Moment hierarchy for the spin-1/2 XXZ model on the J₁–J₂–J₃ simple cubic lattice, J = (1, 1, 0.5), Δ = 0.5

Spins 1/2 with Pauli matrices X, Y, Z sit on the infinite J₁–J₂–J₃ simple cubic lattice. Its 3D cell has one site (A), and A(1,0,0) is A shifted by (1,0,0) cells. Each cell's 13 bonds form three symmetry classes:
class 1, J₁ = 1: A–A(1,0,0), A–A(0,1,0), A–A(0,0,1) (first neighbours, making a connected net)
class 2, J₂ = 1: A–A(1,1,0), A–A(1,−1,0), A–A(1,0,1), A–A(1,0,−1), A–A(0,1,1), A–A(0,1,−1) (second neighbours, making separate nets)
class 3, J₃ = 0.5: A–A(1,1,1), A–A(1,1,−1), A–A(1,−1,1), A–A(1,−1,−1) (third neighbours, making separate nets)
H = Σ J (XᵢXⱼ + YᵢYⱼ + Δ ZᵢZⱼ) counts each bond once, with Δ = 0.5. Bound the ground-state energy per site, e.

Bounds and proved ranges are rounded outwards (lower ends down, upper ends up). Gaps and percentages come from the printed numbers.

Let t₁, t₂, t₃ be the means of ⟨XX + YY⟩ over each class and z₁, z₂, z₃ those of ⟨ZZ⟩ over each class. Then e = 3t₁ + 6t₂ + 2t₃ + 1.5 z₁ + 3z₂ + z₃. Averaged over spin rotations about z, a bond has ⟨XX⟩ = ⟨YY⟩ = t/2. Squares give a first bound. Products are symmetrized, so that anticommuting strings cancel, and a string outside H is bounded by ±1.
Call A site 0 and A(1,0,0), A(−1,0,0), A(0,1,0), A(0,−1,0), A(0,0,1), A(0,0,−1), A(1,1,0), A(1,−1,0), A(−1,1,0), A(−1,−1,0), A(1,0,1), A(1,0,−1), A(−1,0,1), A(−1,0,−1), A(0,1,1), A(0,1,−1), A(0,−1,1), A(0,−1,−1), A(1,1,1), A(1,1,−1), A(1,−1,1), A(1,−1,−1), A(−1,1,1), A(−1,1,−1), A(−1,−1,1), A(−1,−1,−1) sites 1 to 26, with T₁ = X₀X₁+X₀X₂+X₀X₃+X₀X₄+X₀X₅+X₀X₆+Y₀Y₁+Y₀Y₂+Y₀Y₃+Y₀Y₄+Y₀Y₅+Y₀Y₆, T₂ = X₀X₇+X₀X₈+X₀X₉+X₀X₁₀+X₀X₁₁+X₀X₁₂+X₀X₁₃+X₀X₁₄+X₀X₁₅+X₀X₁₆+X₀X₁₇+X₀X₁₈+Y₀Y₇+Y₀Y₈+Y₀Y₉+Y₀Y₁₀+Y₀Y₁₁+Y₀Y₁₂+Y₀Y₁₃+Y₀Y₁₄+Y₀Y₁₅+Y₀Y₁₆+Y₀Y₁₇+Y₀Y₁₈, T₃ = X₀X₁₉+X₀X₂₀+X₀X₂₁+X₀X₂₂+X₀X₂₃+X₀X₂₄+X₀X₂₅+X₀X₂₆+Y₀Y₁₉+Y₀Y₂₀+Y₀Y₂₁+Y₀Y₂₂+Y₀Y₂₃+Y₀Y₂₄+Y₀Y₂₅+Y₀Y₂₆, T₄ = Z₀Z₁+Z₀Z₂+Z₀Z₃+Z₀Z₄+Z₀Z₅+Z₀Z₆, T₅ = Z₀Z₇+Z₀Z₈+Z₀Z₉+Z₀Z₁₀+Z₀Z₁₁+Z₀Z₁₂+Z₀Z₁₃+Z₀Z₁₄+Z₀Z₁₅+Z₀Z₁₆+Z₀Z₁₇+Z₀Z₁₈ and T₆ = Z₀Z₁₉+Z₀Z₂₀+Z₀Z₂₁+Z₀Z₂₂+Z₀Z₂₃+Z₀Z₂₄+Z₀Z₂₅+Z₀Z₂₆. For V = 19.83 + 0.94 T₁ + T₂ + 0.39 T₃ + 0.56 T₄ + 0.59 T₅ + 0.26 T₆,
  0 ≤ V² = 393.2289 + 37.2804 T₁ + 39.66 T₂ + 15.4674 T₃ + 22.2096 T₄ + 23.3994 T₅ + 10.3116 T₆ + 0.8836 T₁² + 1.88 T₁T₂ + 0.7332 T₁T₃ + 1.0528 T₁T₄ + 1.1092 T₁T₅ + 0.4888 T₁T₆ + T₂² + 0.78 T₂T₃ + 1.12 T₂T₄ + 1.18 T₂T₅ + 0.52 T₂T₆ + 0.1521 T₃² + 0.4368 T₃T₄ + 0.4602 T₃T₅ + 0.2028 T₃T₆ + 0.3136 T₄² + 0.6608 T₄T₅ + 0.2912 T₄T₆ + 0.3481 T₅² + 0.3068 T₅T₆ + 0.0676 T₆².
On average T₁ = 6t₁, T₂ = 12t₂, T₃ = 8t₃, T₄ = 6z₁, T₅ = 12z₂, T₆ = 8z₃, T₁² ≤ 24 + 24t₂ − 12z₁, T₁T₂ ≤ 48 + 24t₁ + 24t₃, T₁T₃ ≤ 48 + 24t₂, T₁T₄ = −6t₁, T₁T₅ = 0, T₁T₆ = 0, T₂² ≤ 192 + 48t₂ − 24z₂, T₂T₃ ≤ 144 + 24t₁, T₂T₄ = 0, T₂T₅ = −12t₂, T₂T₆ = 0, T₃² ≤ 128 − 16z₃, T₃T₄ = 0, T₃T₅ = 0, T₃T₆ = −8t₃, T₄² ≤ 12 + 24z₂, T₄T₅ ≤ 24 + 24z₁ + 24z₃, T₄T₆ ≤ 24 + 24z₂, T₅² ≤ 96 + 48z₂, T₅T₆ ≤ 72 + 24z₁ and T₆² ≤ 64, so 281.2056 t₁ + 548.5632 t₂ + 167.2368 t₃ + 145.8768 z₁ + 288.0168 z₂ + 95.9184 z₃ ≥ −950.1025.
Multiplying by 0.01067 gives e ≥ −10.1376 + R, with the remainder R = −0.00047 t₁ + 0.14684 t₂ + 0.21559 t₃ − 0.05651 z₁ − 0.07314 z₂ − 0.02345 z₃ (rounded away from zero). Since t₁ ≤ 2, t₂ ≥ −2, t₃ ≥ −2, z₁ ≤ 1, z₂ ≤ 1 and z₃ ≤ 1, R ≥ −0.8789. So e ≥ −11.0165.

Any state bounds e from above. These repeat a unit along the given cell vectors, perhaps with commuting or disjoint gates on top, so that interval arithmetic can evaluate them on the infinite lattice.
optimized unit | repeated by | e ≤
two unentangled spins | (1,0,0) (0,1,0) (0,0,2) | −3 + 10⁻⁶
two spins with 26 commuting gates exp(−iθSᶻSᶻ), one a bond, in local axes | (1,0,0) (0,1,0) (0,0,2) | −3.3942
one 16-site cluster | (2,−1,2) (1,2,0) (1,−1,−2) | −3.1868
one 16-site cluster joined by four 4-site gates | (2,−1,2) (1,2,0) (1,−1,−2) | −3.2729

The matrix ⟨P†Q⟩ over any list of operators is positive semidefinite in every state. A ground state averaged over symmetries keeps its energy, so entries can be equated under translations and 48 point operations, and many vanish or coincide by spin symmetries and time reversal. Optimizing over the remaining entries, or moments, is a semidefinite program, whose dual certificate is verified in interval arithmetic. The list is centred on A, with 1 included, and reach is the sum of an operator's sites' distances from the centre, in bonds. For example, with A, A(1,0,0), A(1,1,0), A(1,1,1) as sites 0 to 3, the matrix's real part includes
P \ Q | X₀ | X₁ | X₂ | iZ₀Y₂ | iZ₀Y₃
X₀ | 1 | (1/2)t₁ | (1/2)t₂ | (1/2)t₂ | (1/2)t₃
X₁ | (1/2)t₁ | 1 | (1/2)t₁ | 0 | 0
X₂ | (1/2)t₂ | (1/2)t₁ | 1 | −z₂ | 0
iZ₀Y₂ | (1/2)t₂ | 0 | −z₂ | 1 | (1/2)t₁
iZ₀Y₃ | (1/2)t₃ | 0 | 0 | (1/2)t₁ | 1

rung | operators added (how many) | moments | e ≥ | relative gap to −3.3942 | seconds
1 | X, Y, Z to reach 1 (81); H's own bond strings to reach 1 (78) | 18 | −4.2840 | 26% | <0.1
2 | X, Y, Z to reach 2 (375) | 68 | −4.2840 | 26% | 0.3
3 | other Pauli strings on bonds to reach 1 (156) | 68 | −3.7413 | 10% | 0.6
4 | other Pauli strings on bonds to reach 2 (948) | 650 | −3.7297 | 9.9% | 7

Starting from rung 3's −3.7413, each group of operators is either dropped or extended by one shell:
operators | e ≥ if dropped | next reach (how many) | moments | e ≥ if extended
X, Y, Z | −4.2840 | not run | – | –
H's own bond strings | −3.7413 | not run | – | –
other Pauli strings on bonds | −4.2840 | 2 (948) | 650 | −3.7297

Rung 4 raises the −11.0165 worked out above to −3.7297, with a separate certificate that isn't printed. So −3.7297 ≤ e ≤ −3.3942, which is 0.3942 to 0.7297 below the unentangled state's −3. Minimizing and maximizing a mean under rung 3 and e ≤ −3.3942 bounds it too.
symmetry-averaged mean | rung 4, uncertified | best trial state | proved range
t₁ | 0.243 | 0.288 | −0.033 to 0.378
t₂ | −0.395 | −0.367 | −0.449 to −0.251
t₃ | −0.873 | −0.939 | not run
z₁ | −0.001 | 0.002 | not run
z₂ | −0.086 | −0.050 | not run
z₃ | −0.083 | −0.033 | −0.439 to 0.173
XX on A–A(2,0,0) (2 steps) | 0.498 | not run | 0.135 to 0.692
XX on A–A(2,1,0) (2 steps) | 0.161 | not run | 0.025 to 0.236

At other values of Δ, rung 3 and a state with commuting gates, its repeating unit and angles chosen afresh for each row, give these bounds, beside some of the rung's uncertified means:
Δ | e ≥ | e ≤ | relative gap | z₁ | z₂ | z₃ | XX on A–A(2,0,0)
−0.1 | −3.4720 | −3.2350 | 7.3% | 0.02 | −0.03 | −0.04 | 0.52
0.1 | −3.5308 | −3.2729 | 7.9% | 0.01 | −0.05 | −0.05 | 0.51
0.3 | −3.6202 | −3.3277 | 8.8% | 0.002 | −0.07 | −0.06 | 0.50
0.7 | −3.8990 | −3.4701 | 12% | 0.01 | −0.11 | −0.12 | 0.47
0.9 | −4.1045 | −3.5539 | 15% | 0.04 | −0.15 | −0.21 | 0.43
1.3 | −4.7831 | −4.4188 | 8.2% | 0.19 | −0.25 | −0.63 | 0.20